Random pinning in a harmonic rhombic chain: the zero-point energy

Atoms of mass 1 on the infinite rhombic chain (each hub A is linked to the next through two B sites in parallel) have one displacement x each. An A site (1/3 of all) has 4 neighbours, and a B site has 2 neighbours. A bond costs ½K(x_i − x_j)², with K = 1, and each B site has a tether 2x². Independently, with probability 1/4, each tether has its stiffness multiplied by 9.
Bound the quantum ground-state energy per atom, e, with ħ = 1.

Bounds and ranges, including those in percent, are rounded outwards (lower ends down, upper ends up). Gaps and other percentages come from the printed bounds.

Let ξ = 1 or 9 be the factor on a tether's stiffness, so that ξ_k = ⟨ξᵏ⟩ = 3, 21, 183, 1641, 14763. With D the force-constant matrix in mass-weighted coordinates, e = ½ tr √D per atom. This is 1.133130 to 1.133131 if every ξ = 1, and 2.384786 to 2.384787 if every ξ = 9. It is jointly concave in the ξ's and, as a trace norm, jointly convex in their square roots. By Jensen's inequality, the uniform crystal with ξ = 3 gives e ≤ 1.573, and that with ξ = 9/4 = ⟨√ξ⟩² gives e ≥ 1.428. Raising one ξ lowers D^(−1/2), and with it the slope of e in any other, so e is also concave in the probability. Two pure domains thus give e ≥ 3/4 × 1.133130 + 1/4 × 2.384786 ≥ 1.446.

At most μ₀ = 1 mode per atom can have ω > 0. The moments μ_k = tr Dᵏ per atom are sums over closed walks on the atoms. Staying has the weight 4/m on A and (2 + 4ξ)/m on B, and stepping along a bond −K/m. Using one tether j times brings a factor ξ_j:
μ₁ = 8/3 + (8/3)ξ₁ = 32/3
μ₂ = 32/3 + (32/3)ξ₁ + (32/3)ξ₂ = 800/3
μ₃ = 152/3 + 48ξ₁ + 64ξ₂ + (128/3)ξ₃ = 28040/3
μ₄ = 784/3 + 256ξ₁ + (1024/3)ξ₂ + (1024/3)ξ₃ + (512/3)ξ₄ = 1052176/3
μ₅ = 4208/3 + (4640/3)ξ₁ + 1920ξ₂ + (6400/3)ξ₃ + (5120/3)ξ₄ + (2048/3)ξ₅ = 39946832/3

Now 2e sums ω over the modes, and μ_k sums ω²ᵏ. By Hölder's inequality, e ≤ ½√(μ₀μ₁) ≤ 1.6330 and e ≥ ½√(μ₁³/μ₂) ≥ 1.0666. Polynomials that are nonnegative for ω ≥ 0 and have no odd power beyond ω, summed over the modes, do better:
(ω − 2)²(ω − 6)²(ω² + 16ω + 76) = ω⁶ − 92ω⁴ + 3760ω² − 12288ω + 10944 ≥ 0, so 24576e ≤ 10944μ₀ + 3760μ₁ − 92μ₂ + μ₃, or e ≤ 1.4594.
ω(ω − 3)²(ω − 6)²(11ω³ + 198ω² + 1251ω + 2916) = 11ω⁸ − 1026ω⁶ + 33291ω⁴ − 539460ω² + 944784ω ≥ 0, so 1889568e ≥ 539460μ₁ − 33291μ₂ + 1026μ₃ − 11μ₄, or e ≥ 1.3803.

Such polynomials with n double roots need the moments up to μ_2n, and the best roots are Gauss nodes. The moments are exact, from an expansion in the fluctuations of ξ with the listed number of terms.
n | μ_2n/μ_(2n−1) | terms | e ≥ | e ≤ | gap/upper bound | seconds from n − 1 to n
2 | 37.5 | 22 | 1.417 | 1.456 | 2.7% | 0.003
3 | 38.0 | 46 | 1.44376 | 1.44651 | 0.19% | 0.003
4 | 38.1 | 93 | 1.44482 | 1.44627 | 0.10% | 0.003
5 | 38.1 | 178 | 1.445994 | 1.446205 | 0.015% | 0.004
6 | 38.1 | 325 | 1.446172 | 1.446186 | 0.00097% | 0.005
7 | 38.1 | 573 | 1.446178 | 1.446186 | 0.00055% | 0.006
In all, 1.446178 ≤ e ≤ 1.446186.

The random mixture lies 0.009% to 0.010% above two pure domains. At other probabilities, with n = 15:
probability | μ₁ | μ₂ | e ≥ | e ≤ | excess over domains
0.1 | 112/15 | 1888/15 | 1.258364 | 1.258365 | 0.005% to 0.006%
0.5 | 16 | 1504/3 | 1.759142 | 1.759143 | 0.010% to 0.011%
0.75 | 64/3 | 736 | 2.072008 | 2.072009 | 0.006% to 0.007%
0.9 | 368/15 | 876.8 | 2.259685 | 2.259686 | 0.002% to 0.003%